Ground-state positivity for an Ising–XXZ model on an open chain of three sites

Each site has a spin ½ with Pauli matrices X, Y, Z, and a string is a product of these. Without a trial state, bound ⟨O⟩ from below in every ground state, for
  (a) H = Z₁Z₂ − Z₂Z₃ + 2X₂X₃ + 2Y₂Y₃
    O = −X₂X₃
  (b) H = 2Z₁Z₂ + 2Z₂Z₃ + X₂X₃ + Y₂Y₃
    O = −Y₂Y₃

Lower bounds are rounded down. Percentages come from the rounded numbers as printed.

(a) No operator A can lower a ground state's energy E₀, so ⟨A†[H, A]⟩ = ⟨A†(H − E₀)A⟩ ≥ 0. Write Re for the Hermitian part. A commutator with H has mean 0 in any eigenstate. Take
  A₁ = 9Y₃ − 7iX₂Z₃ − 8Z₁Z₂Y₃ + 7iZ₂X₃ − 9Y₂
    [H, A₁] = 14Z₁Y₂Z₃ − 14Y₃ − 16iZ₁X₃ − 14iZ₁X₂ − 18iZ₂X₃ + 14Y₂ + 18iX₂Z₃
    Re(A₁†[H, A₁]) = −504 + 28Z₁Z₂ − 28Z₁Z₃ − 392Z₂Z₃ + 392Y₂Y₃ − 632X₂X₃
  A₂ = 4Z₁Y₂X₃ + 7iZ₁Z₃ − 3Z₁X₂Y₃
    [H, A₂] = −8iX₂X₃ − 6iY₂Y₃ + 28Z₁X₂Y₃ + 28iZ₁Z₂ − 28Z₁Y₂X₃ − 28iZ₁Z₃
    Re(A₂†[H, A₂]) = −392 − 50Z₁Z₂ + 48Z₁Z₃ + 392Z₂Z₃ − 392X₂X₃ − 392Y₂Y₃
  i[H, Z₁Y₂X₃]/2 = X₂X₃ − 2Z₁Z₂ + 2Z₁Z₃, whose mean is 0
Let W = Re(A₁†[H, A₁]) + Re(A₂†[H, A₂]) − 10(i[H, Z₁Y₂X₃]/2), and compare it with O term by term:
operator | coefficient in W | in 1034·O
X₂X₃ | −632 − 392 − 10 = −1034 | −1034
Z₁Z₂ | 28 − 50 − 10·(−2) = −2 | 0
Z₁Z₃ | −28 + 48 − 10·2 = 0 | 0
Z₂Z₃ | −392 + 392 = 0 | 0
Y₂Y₃ | 392 − 392 = 0 | 0
1 | −504 − 392 = −896 | 0
So 1034·O = W + 896 + 2Z₁Z₂. As ⟨W⟩ ≥ 0 and no string's mean exceeds 1 in size, ⟨O⟩ ≥ (896 − 2)/1034 = 447/517 ≥ 0.8646.

Numerically (uncertified) the least mean is 0.970, of which the bound proves 89%.

(b) Take
  A₁ = 4X₂Y₃ − 11iZ₃ − 4Y₂X₃
    [H, A₁] = 16iZ₁Y₂Y₃ + 16iZ₁X₂X₃ + 22Y₂X₃ − 16iZ₂ − 22X₂Y₃ + 16iZ₃
    Re(A₁†[H, A₁]) = −352 − 128Z₁Z₂ + 128Z₁Z₃ + 352Z₂Z₃ − 370Y₂Y₃ − 370X₂X₃
  A₂ = X₃ − iZ₂Y₃
    [H, A₂] = 4iZ₂Y₃ − 4X₃ + 2X₂ − 2iY₂Z₃
    Re(A₂†[H, A₂]) = −8 − 8Z₂Z₃ + 4X₂X₃ − 4Y₂Y₃
  i[H, Z₁X₂Y₃]/2 = −2Y₂Y₃ − Z₁Z₃ + Z₁Z₂, whose mean is 0
Let W = Re(A₁†[H, A₁]) + 89Re(A₂†[H, A₂]) + 128(i[H, Z₁X₂Y₃]/2):
operator | in W | in 982·O
Y₂Y₃ | −370 + 89·(−4) + 128·(−2) = −982 | −982
Z₁Z₂ | −128 + 128 = 0 | 0
Z₁Z₃ | 128 + 128·(−1) = 0 | 0
Z₂Z₃ | 352 + 89·(−8) = −360 | 0
X₂X₃ | −370 + 89·4 = −14 | 0
1 | −352 + 89·(−8) = −1064 | 0
So 982·O = W + 1064 + 360Z₂Z₃ + 14X₂X₃. Thus ⟨O⟩ ≥ (1064 − 360 − 14)/982 = 345/491 ≥ 0.7026.

Numerically the least mean is 0.707, of which the bound proves over 99%.